Heat-bath dynamics of the paths of a 4-state Markov chain

A doubly infinite sequence of the letters a, b, c, d is a stationary Markov chain, whose transition matrix is [[2,1,0,1], [2,0,0,2], [1,2,0,1], [1,0,1,2]]/4. At rate 1 each site is redrawn given all the others. Bound the generator's gap Δ in equilibrium.

All bounds are rounded outwards (lower ones down, upper ones up). The percentage width comes from the printed bounds, as does the percentage after “at least”, which is rounded down.

Minus the generator is H = Σhᵢ, with projectors hᵢ = 1 − (conditional average over site i). In each context, with a dot for that site, the odds of a:b:c:d are
4:2:0:1 in a·a
1:1:0:1 in a·d
2:0:0:1 in b·a
1:0:0:2 in b·d
2:4:0:1 in c·a
1:4:0:2 in c·d
2:0:1:2 in d·a
1:0:2:0 in d·b
1:0:1:4 in d·d
Elsewhere its value is forced.
The moves connect all fillings of 2 or more sites, so only constants are invariant.

Path coupling gives Δ ≥ κ if a one-site difference between two copies always heals faster, by κ, than it spreads. The same update rule extends to forbidden configurations, so the copies may pass through those. The difference heals at rate 1, and spreads at the total variation by which it shifts a neighbour's law. When the site beyond is a, b, c, d, that is:
difference | left | right | worst total
a/b | 3/7, 1/3, 5/7, 7/15 | 2/7, 0, 0, 1/3 | 22/21
a/c | 6/7, 2/3, 6/7, 3/5 | 2/7, 0, 0, 5/21 | 8/7
a/d | 5/21, 1/3, 1/7, 4/15 | 16/35, 2/3, 0, 1/2 | 1
b/c | 1, 1, 1, 1 | 4/7, 0, 0, 4/7 | 11/7
b/d | 2/3, 2/3, 6/7, 2/3 | 4/15, 2/3, 0, 1/6 | 32/21
c/d | 2/3, 1/3, 5/7, 1/3 | 4/7, 2/3, 0, 4/7 | 29/21
So κ = 1 − 11/7 = −4/7, which fails.

H² is H plus anticommutators, and only nearby ones can be negative. They obey {hᵢ,hⱼ} ≥ −c(hᵢ + hⱼ), with c the largest canonical correlation below 1 between the two sites, given the rest. The leading cases, one for each nonzero value:
context | joint weights | c²
a··b | [[4,0,0,0], [2,0,0,0], [0,0,0,0], [1,0,2,0]] | 4/7
a··d | [[4,4,0,4], [2,0,0,4], [0,0,0,0], [1,0,1,4]] | 189x² − 69x + 4 = 0, x = (23 + √193)/126
b··a | [[4,2,0,1], [0,0,0,0], [0,0,0,0], [2,0,1,2]] | 11/35
b··b | [[2,0,0,0], [0,0,0,0], [0,0,0,0], [1,0,2,0]] | 4²/(2·3·3·2) = 4/9
b··d | [[2,2,0,2], [0,0,0,0], [0,0,0,0], [1,0,1,4]] | 1/3
c··a | [[4,2,0,1], [8,0,0,4], [0,0,0,0], [2,0,1,2]] | 1715x² − 707x + 64 = 0, x = 0.278
c··d | [[2,2,0,2], [4,0,0,8], [0,0,0,0], [1,0,1,4]] | 441x² − 189x + 16 = 0, x = (9 + √17)/42
d··a | [[4,2,0,1], [0,0,0,0], [2,4,0,1], [4,0,2,4]] | 3675x² − 1603x + 72 = 0, x = 0.385
d··b | [[2,0,0,0], [0,0,0,0], [1,0,0,0], [2,0,4,0]] | 2/5
d··d | [[2,2,0,2], [0,0,0,0], [1,4,0,2], [2,0,2,8]] | 11340x² − 4932x + 167 = 0, x = 0.398
So c ≤ 0.756: H² ≥ (1 − 2c)H has coefficient −0.512 and fails.

The transfer matrix on a, b, c, d is [[2,1,0,1], [2,0,0,2], [1,2,0,1], [1,0,1,2]]/4. From (4x − 1)(x − 1)(16x² + 4x + 1) = 0 its top eigenvalue is 1, with left vector (8, 3, 2, 8) and right (1, 1, 1, 1). So P(aa) = 4/21, P(ab) = 2/21, P(ad) = 2/21, P(ba) = 1/14, P(bd) = 1/14, P(ca) = 1/42, P(cb) = 1/21, P(cd) = 1/42, P(da) = 2/21, P(dc) = 2/21, P(dd) = 4/21.

Upper bounds. A test function Σₓe^(ikx)uₓ gives Δ ≤ f/S, its Dirichlet form over its variance, per site. Below, [w] is 1 where the string w occurs and 0 elsewhere. For u = [a] − [d] at k = 0, f sums probability × rate × |change|² over one direction of each move that contributes: (c→a)a 1/42 × 2/5 × 1; (c→a)b 1/21 × 1/3 × 1; (c→a)d 1/42 × 1/6 × 1; a(b→a)a 1/21 × 4/7 × 1; a(b→a)d 1/21 × 1/3 × 1; a(d→a)a 1/42 × 4/7 × 4; a(d→a)d 1/21 × 1/3 × 4; a(d→b)a 1/42 × 2/7 × 1; a(d→b)d 1/21 × 1/3 × 1; b(d→a)a 1/56 × 2/3 × 4; b(d→a)d 1/28 × 1/3 × 4; c(b→a)a 1/42 × 2/7 × 1; c(b→a)d 1/42 × 1/7 × 1; c(d→a)a 1/168 × 2/7 × 4; c(d→a)d 1/84 × 1/7 × 4; c(d→b)a 1/168 × 4/7 × 1; c(d→b)d 1/84 × 4/7 × 1; d(d→a)a 1/21 × 2/5 × 4; d(d→a)d 2/21 × 1/6 × 4; d(d→c)a 1/21 × 1/5 × 1; d(d→c)d 2/21 × 1/6 × 1. S is the Fourier sum of the covariances at all distances. The best few distinct bounds from each length of string, with k the best multiple of π/2 or π/3 for each u:
u | mean | covariance at distance 0, 1, … | k | S | f | Δ ≤
[d] | 8/21 | 104/441, 20/441, −1/441 | 0 | 3064/9261 | 661/4410 | 0.454
[a] − [c] | 2/7 | 58/147, 25/294, 5/196 | 0 | 650/1029 | 141/490 | 0.456
[a] − [d] | 0 | 16/21, 4/21, 1/21 | 0 | 80/63 | 895/1764 | 179/448
[b] − [c] | 1/21 | 104/441, −22/441, −1/441 | π | 88/273 | 1243/8820 | 0.438
[dc] | 2/21 | 38/441, −4/441, −11/3528 | 2π/3 | 134/1323 | 23/420 | 0.541
[dd] | 4/21 | 68/441, 26/441, 5/441 | 0 | 2740/9261 | 458/2205 | 0.703
Optimizing u on 2, 3, 4, 5 sites (7, 20, 57, 161 parameters, 0.1 s) gives Δ ≤ 0.332, 0.3160, 0.3147, 0.3146 at k = 31π/48.

Lower bounds. Let εₘ be the least nonzero level of m consecutive terms with the worst fixed boundary. Terms more than 1 apart commute, so their products are ≥ 0, and ‖h‖ ≤ 1. Squaring the block and adding its translates, as Knabe did, then gives Δ ≥ (mεₘ − 1)/(m − 1). Gosset and Mozgunov's weights j(m + 1 − j) on the terms give (35/32)(ε₅ − 1/7) at m = 5. A semidefinite program also finds a γ for which H² − γH splits into positive m-term pieces and positive distant products, so Δ ≥ γ.
m | largest matrix | εₘ ≥ | that boundary | Knabe | Gosset–Mozgunov | unknowns in the program | γ | seconds
2 | 9 | 0.2440 | a…b | none | none | 21 | 0.126 | 0.04
3 | 25 | 0.2407 | d…b | none | none | 245 | 0.294 | 0.1
4 | 71 | 0.2478 | c…b | none | 0.0569 | 2195 | 0.3118 | 3
5 | 201 | 0.2485 | c…b | 0.0606 | 0.115 | – | not run | 0.1

So 0.3118 ≤ Δ ≤ 0.3146, a width of 0.89% of the upper bound. The level ε₅ ≤ 0.2486, with <1, 1, 12, 51, 36% of its energy on successive terms, lies at least 20% below Δ: the ends put it inside the bulk gap.